Two-electron density-matrix bounds for 1,4-azaborine (C₄H₆BN) with N–H4 at 2 Å, (8e, 8o)

The model geometry is planar C2v, with these bond lengths in Å: B–C1, B–C4 1.52; C1–C2, C3–C4 1.35; C2–N, C3–N 1.36; B–H1 1.17; C1–H2, C4–H6 1.08; C2–H3, C3–H5 1.08; N–H4 1.01. Angles: C4–B–C1 113°, C2–C1–B 120°, H2–C1–B 124°, H3–C2–C1 124°. From there N–H4 is set to 2 Å, the pieces moving rigidly. H is the Coulomb Hamiltonian of 8 electrons in the 8 natural orbitals of a ¹A₁ CASSCF/6-31G solution, with 17 inner orbitals (9 a₁, 1 a₂, 1 b₁, 6 b₂) kept full. This finite model is defined by its integrals in double precision, and its lower bounds say nothing about the continuum.

Orbitals (C2v labels; main atomic weights):
1 (a₁): σ(C–N); N 2s 55%, C2/C3 2p 34%
2 (b₂): σ(C–N); N 2p 56%, C2/C3 2p 34%
3 (b₁): π(C–N); N 2p 76%, C2/C3 2p 13%
4 (a₁): σ(N–H4); N 2p 45%, H4 1s 43%
5 (a₁): σ*(N–H4); H4 1s 56%, N 2p 34%
6 (b₁): π*(C–N); C2/C3 2p 43%, N 2p 19%, non-valence 25%
7 (b₂): σ*(C–N); N 2p 37%, C2/C3 2p 35%
8 (a₁): σ*(C–N); C2/C3 2p 38%, N 2s 26%, C2/C3 2s 18%

The determinant Φ with occupations |22220000⟩ lies at −233.7911 hartree. E is H's lowest singlet eigenvalue, in millihartree (mEh) from there, and −E will be called the correlation energy. How closely does each positivity condition bound E, and what does it forbid?

Energy bounds are rounded outwards (lower ones down, upper ones up). The gaps and percentages that follow come from the printed numbers, and are rounded down where marked ≥.

⟨H⟩ is linear in the one- and two-electron density matrices (the moments), so its minimum under conditions that every state obeys is a lower bound, here certified in interval arithmetic. The minimizing moments are called the optimum. With annihilators a, occupations n = a†a and their total N, ⟨B†B⟩ ≥ 0 for any linear combination B of monomials aa (D), a†a† (Q) or a†a (G). For aaa (T1) or a†aa (T2), the three-electron terms cancel in ⟨B†B + BB†⟩ ≥ 0. The moments are spin-invariant, and obey the sum rules ⟨X(N − 8)⟩ = ⟨XS_z⟩ = 0 for X = 1 or a†a. So the 8 electrons form 10 singlet and 18 triplet pairs, as do the 8 holes. The 352 distinct moments fill blocks of these sizes.
operators | A₁ | A₂ | B₁ | B₂
D, Q, spin 0 | 16 | 4 | 8 | 8
D, Q, spin 1 | 8 | 4 | 8 | 8
G, spin 0 | 24 | 8 | 16 | 16
G, spin 1 | 24 | 8 | 16 | 16
T1, spin 1/2 | 52 | 32 | 42 | 42
T1, spin 3/2 | 12 | 16 | 14 | 14
T2, spin 1/2 | 160 | 96 | 128 | 128
T2, spin 3/2 | 64 | 48 | 56 | 56

H couples Φ by V = 199 mEh to a function with occupations |22202000⟩ that lies Δ = 409 above it, so those two alone reach about Δ/2 − √(V² + Δ²/4) = −81. Full CI (492 ¹A₁ functions) gives a state Ψ with the leading weights |22220000⟩ 0.843, |22202000⟩ 0.116, |22020200⟩ 0.0066, |22111100⟩ 0.0055, |21120110⟩ 0.0055, |12120101⟩ 0.0040 and occupations 1.984, 1.978, 1.964, 1.750, 0.251, 0.035, 0.021, 0.018. Ψ proves E ≤ −168.280 and is numerically exact, so a lower bound's gap to that is its own slack. Among cheaper upper bounds, CISD (51 functions) gives −152.8, CISDT (159 functions) gives −153.7 and CISDTQ (333 functions) gives −167.78.

In the ladder, Pauli caps each spin orbital at one electron. An eigenvalue is the least value of a condition's mean square over B with coefficients of norm 1, and the last column has those below −10⁻⁵ of the next two conditions, at each optimum.
conditions | E ≥ | gap | gap over −E | seconds | eigenvalues
D | −4132 | 3963.72 | 2355% | 0.05 | Q −2.8, G −11
D+Pauli | −2675 | 2506.72 | 1490% | 0.05 | Q −1.0, G −4.7
DQ | −950 | 781.72 | 465% | 0.07 | G −1.9, T1 −0.31
DG | −195.8 | 27.52 | 16% | 0.1 | Q −0.098, T1 −0.097
DQG | −186.27 | 17.99 | 11% | 0.1 | T1 −0.011, T2 −0.015
DQG+T1 | −174.37 | 6.09 | 3.6% | 0.3 | T2 −0.0035
DQG+T2 | −168.851 | 0.571 | 0.34% | 1.7 | T1 −0.00002
DQG+T1+T2 | −168.850 | 0.570 | 0.34% | 1.9 | –

D alone lets orbital 1 [σ(C–N)] hold 3.74 electrons, and Pauli closes 37% of the D gap.

The D+Pauli optimum violates Q, for example on orbitals 1, 2 [σ(C–N)]. Take B₁ = a†₂↑a†₂↓ and B₂ = a†₁↑a†₁↓.
rounded mean of | Ψ | D+Pauli
B₁†B₁ = (1−n₂↑)(1−n₂↓) = 1 − n₂↑ − n₂↓ + n₂↑n₂↓ | 0.004 | 1.062
B₂†B₂ = (1−n₁↑)(1−n₁↓) = 1 − n₁↑ − n₁↓ + n₁↑n₁↓ | 0.002 | 0.608
B₁†B₂ = a₂↓a₂↑a†₁↑a†₁↓ = a†₁↑a†₁↓a₂↓a₂↑ | 0.002 | −1.806
In the last column the cross term's size exceeds the Cauchy–Schwarz limit √(1.062×0.608) = 0.804. For B = B₁ + B₂, ⟨B†B⟩ = 1.062 + 0.608 − 2×1.806 = −1.942, against 0.010 in Ψ. In all, Q closes 69% of the D+Pauli gap. Imposing this 2×2 block alone gives E ≥ −2492, or 11% of the gain from Q. All of Q on these 2 orbitals gives E ≥ −2252, or 25% of that gain.

The DQ optimum violates G, for example on orbitals 1, 2 [σ(C–N)]. Take B₁ = a†₁↑a₂↑ and B₂ = a†₂↓a₁↓.
rounded mean of | Ψ | DQ
B₁†B₁ = (1−n₁↑)n₂↑ = n₂↑ − n₁↑n₂↑ | 0.008 | −0.020
B₂†B₂ = n₁↓(1−n₂↓) = n₁↓ − n₁↓n₂↓ | 0.011 | −0.021
B₁†B₂ = a†₂↑a₁↑a†₂↓a₁↓ = a†₂↑a†₂↓a₁↓a₁↑ | 0.002 | −0.096
The last column's −0.021 for B₂ is already impossible, and the cross term makes it worse. For B = B₁ + B₂, ⟨B†B⟩ = −0.020 − 0.021 − 2×0.096 = −0.233, against 0.023 in Ψ. In all, G closes 98% of the DQ gap. Imposing this 2×2 block alone gives E ≥ −943, or 0.9% of the gain from G. All of G on these 2 orbitals gives E ≥ −940, or 1.3% of that gain.

The DG optimum violates Q, for example on orbitals 3 [π(C–N)], 4 [σ(N–H4)] and 5 [σ*(N–H4)]. Take B₁ = a†₅↑a†₅↓, B₂ = a†₄↑a†₄↓ and B₃ = a†₃↑a†₃↓.
rounded mean of | Ψ | DG
B₁†B₁ = (1−n₅↑)(1−n₅↓) = 1 − n₅↑ − n₅↓ + n₅↑n₅↓ | 0.870 | 0.836
B₂†B₂ = (1−n₄↑)(1−n₄↓) = 1 − n₄↑ − n₄↓ + n₄↑n₄↓ | 0.120 | 0.120
B₃†B₃ = (1−n₃↑)(1−n₃↓) = 1 − n₃↑ − n₃↓ + n₃↑n₃↓ | 0.009 | −0.003
B₁†B₂ = a₅↓a₅↑a†₄↑a†₄↓ = a†₄↑a†₄↓a₅↓a₅↑ | −0.323 | −0.333
B₁†B₃ = a₅↓a₅↑a†₃↑a†₃↓ = a†₃↑a†₃↓a₅↓a₅↑ | −0.016 | −0.067
B₂†B₃ = a₄↓a₄↑a†₃↑a†₃↓ = a†₃↑a†₃↓a₄↓a₄↑ | 0.006 | −0.030
The last column's −0.003 for B₃ is already impossible, and the cross terms make it worse. For B = B₁ + 2B₂ + 2B₃, ⟨B†B⟩ = 0.836 + 4×0.120 − 4×0.003 − 4×0.333 − 4×0.067 − 8×0.030 = −0.536, against 0.078 in Ψ. In all, Q closes 35% of the DG gap. Imposing this 3×3 block alone gives E ≥ −194.7, or 12% of the gain from Q. All of Q on these 3 orbitals gives E ≥ −193.9, or 20% of that gain.

The DQG optimum violates T1, for example on orbitals 2 [σ(C–N)] and 7, 8 [σ*(C–N)]. Take B₁ = a₈↓a₈↑a₇↑ and B₂ = a₇↑a₂↓a₂↑ (braces are anticommutators).
rounded mean of | Ψ | DQG
{B₁†, B₁} = n₇↑n₈↑n₈↓ + (1−n₇↑)(1−n₈↑)(1−n₈↓) = 1 − n₇↑ − n₈↑ − n₈↓ + n₇↑n₈↑ + n₇↑n₈↓ + n₈↑n₈↓ | 0.9779 | 0.9839
{B₂†, B₂} = n₂↑n₂↓n₇↑ + (1−n₂↑)(1−n₂↓)(1−n₇↑) | 0.0015 | −0.0005
{B₁†, B₂} = [n₇↑ + (1−n₇↑)]a†₈↑a†₈↓a₂↓a₂↑ = a†₈↑a†₈↓a₂↓a₂↑ | −0.0291 | −0.0536
The last column's −0.0005 for B₂ is already impossible, and the cross term makes it worse. For B = B₁ + 11B₂, ⟨B†B + BB†⟩ = 0.9839 − 121×0.0005 − 22×0.0536 = −0.2558, against 0.5192 in Ψ. In all, T1 closes 66% of the DQG gap. Imposing this 2×2 block alone gives E ≥ −186.01, or 2.2% of the gain from T1. All of T1 on these 3 orbitals gives E ≥ −186.01, or 2.2% of that gain.

The DQG optimum violates T2, for example on orbitals 3 [π(C–N)], 4 [σ(N–H4)], 5 [σ*(N–H4)] and 6 [π*(C–N)]. Take B₁ = a†₃↓a₆↑a₄↑ and B₂ = a†₄↓a₅↑a₄↑.
rounded mean of | Ψ | DQG
{B₁†, B₁} = (1−n₃↓)n₄↑n₆↑ + n₃↓(1−n₄↑)(1−n₆↑) = n₃↓ − n₃↓n₄↑ − n₃↓n₆↑ + n₄↑n₆↑ | 0.1262 | 0.1241
{B₂†, B₂} = n₄↑(1−n₄↓)n₅↑ + (1−n₄↑)n₄↓(1−n₅↑) | 0.0029 | 0.0016
{B₁†, B₂} = −[n₄↑ + (1−n₄↑)]a†₄↓a†₆↑a₅↑a₃↓ = −a†₄↓a†₆↑a₅↑a₃↓ | 0.0125 | 0.0226
In the last column the cross term's size exceeds the Cauchy–Schwarz limit √(0.1241×0.0016) = 0.0141. For B = B₁ − 4B₂, ⟨B†B + BB†⟩ = 0.1241 + 16×0.0016 − 8×0.0226 = −0.0311, against 0.0726 in Ψ. In all, T2 closes 97% of the DQG gap. Imposing this 2×2 block alone gives E ≥ −186.07, or 1.1% of the gain from T2. All of T2 on these 4 orbitals gives E ≥ −184.78, or 8.6% of that gain.

The DQG+T1 optimum violates T2, for example on orbitals 1, 2 [σ(C–N)], 3 [π(C–N)], 4 [σ(N–H4)] and 6 [π*(C–N)]. Take B₁ = a†₂↓a₃↑a₂↑, B₂ = a†₆↓a₆↑a₃↑, B₃ = a†₁↓a₃↑a₁↑ and B₄ = a†₄↓a₄↑a₃↑.
rounded mean of | Ψ | DQG+T1
{B₁†, B₁} = n₂↑(1−n₂↓)n₃↑ + (1−n₂↑)n₂↓(1−n₃↑) = n₂↓ − n₂↑n₂↓ + n₂↑n₃↑ − n₂↓n₃↑ | 0.00542 | 0.00494
{B₂†, B₂} = n₃↑n₆↑(1−n₆↓) + (1−n₃↑)(1−n₆↑)n₆↓ | 0.00299 | 0.00333
{B₃†, B₃} = n₁↑(1−n₁↓)n₃↑ + (1−n₁↑)n₁↓(1−n₃↑) | 0.00384 | 0.00279
{B₄†, B₄} = n₃↑n₄↑(1−n₄↓) + (1−n₃↑)(1−n₄↑)n₄↓ | 0.00233 | 0.00151
{B₁†, B₂} = −[n₃↑ + (1−n₃↑)]a†₂↑a†₆↓a₆↑a₂↓ = −a†₂↑a†₆↓a₆↑a₂↓ | −0.00086 | −0.00161
{B₁†, B₃} = [n₃↑ + (1−n₃↑)]a†₁↓a†₂↑a₂↓a₁↑ = a†₁↓a†₂↑a₂↓a₁↑ | −0.00188 | −0.00191
{B₁†, B₄} = −[n₃↑ + (1−n₃↑)]a†₂↑a†₄↓a₄↑a₂↓ = −a†₂↑a†₄↓a₄↑a₂↓ | 0.00077 | 0.00132
{B₂†, B₃} = −[n₃↑ + (1−n₃↑)]a†₁↓a†₆↑a₆↓a₁↑ = −a†₁↓a†₆↑a₆↓a₁↑ | −0.00084 | −0.00095
{B₂†, B₄} = [n₃↑ + (1−n₃↑)]a†₄↓a†₆↑a₆↓a₄↑ = a†₄↓a†₆↑a₆↓a₄↑ | 0.00077 | 0.00122
{B₃†, B₄} = −[n₃↑ + (1−n₃↑)]a†₁↑a†₄↓a₄↑a₁↓ = −a†₁↑a†₄↓a₄↑a₁↓ | 0.00059 | 0.00060
For B = B₁ + B₂ + B₃ − B₄, the last column gives ⟨B†B + BB†⟩ = 0.00494 + 0.00333 + 0.00279 + 0.00151 − 2×0.00161 − 2×0.00191 − 2×0.00132 − 2×0.00095 − 2×0.00122 − 2×0.00060 = −0.00265, against 0.00316 in Ψ. In all, T2 closes 91% of the DQG+T1 gap. Imposing this 4×4 block alone gives E ≥ −174.28, or 1.6% of the gain from T2. All of T2 on these 5 orbitals gives E ≥ −174.26, or 2.0% of that gain.

The optima's moments, here and above, are uncertified. In this selection, n with no arrow counts both spins, and S is an orbital's spin.
rounded mean of | Ψ | DQG+T1+T2 | DQG+T1 | DQG | DQ
n₁ | 1.984 | 1.984 | 1.983 | 1.978 | 1.727
n₂ | 1.978 | 1.977 | 1.974 | 1.974 | 1.731
n₃ | 1.964 | 1.963 | 1.954 | 1.947 | 1.732
n₄ | 1.750 | 1.750 | 1.749 | 1.745 | 1.484
n₅ | 0.251 | 0.251 | 0.262 | 0.266 | 0.526
n₆ | 0.035 | 0.036 | 0.037 | 0.042 | 0.267
n₇ | 0.021 | 0.021 | 0.022 | 0.025 | 0.266
n₈ | 0.018 | 0.018 | 0.020 | 0.023 | 0.267
a†₅↑a†₅↓a₄↓a₄↑ | −0.323 | −0.322 | −0.321 | −0.326 | −0.225
a†₆↑a†₆↓a₃↓a₃↑ | −0.089 | −0.090 | −0.091 | −0.094 | −0.360
a†₇↑a†₇↓a₂↓a₂↑ | −0.056 | −0.057 | −0.057 | −0.057 | −0.352
S₃·S₆ | −0.009 | −0.009 | −0.009 | −0.009 | −0.001
S₂·S₇ | −0.007 | −0.007 | −0.007 | −0.007 | −0.006

So −168.850 ≤ E ≤ −168.280. CISD provably holds at least 152.8/186.27 ≥ 82.0% of the correlation energy by DQG, and 152.8/168.850 ≥ 90.4% by DQG+T1+T2.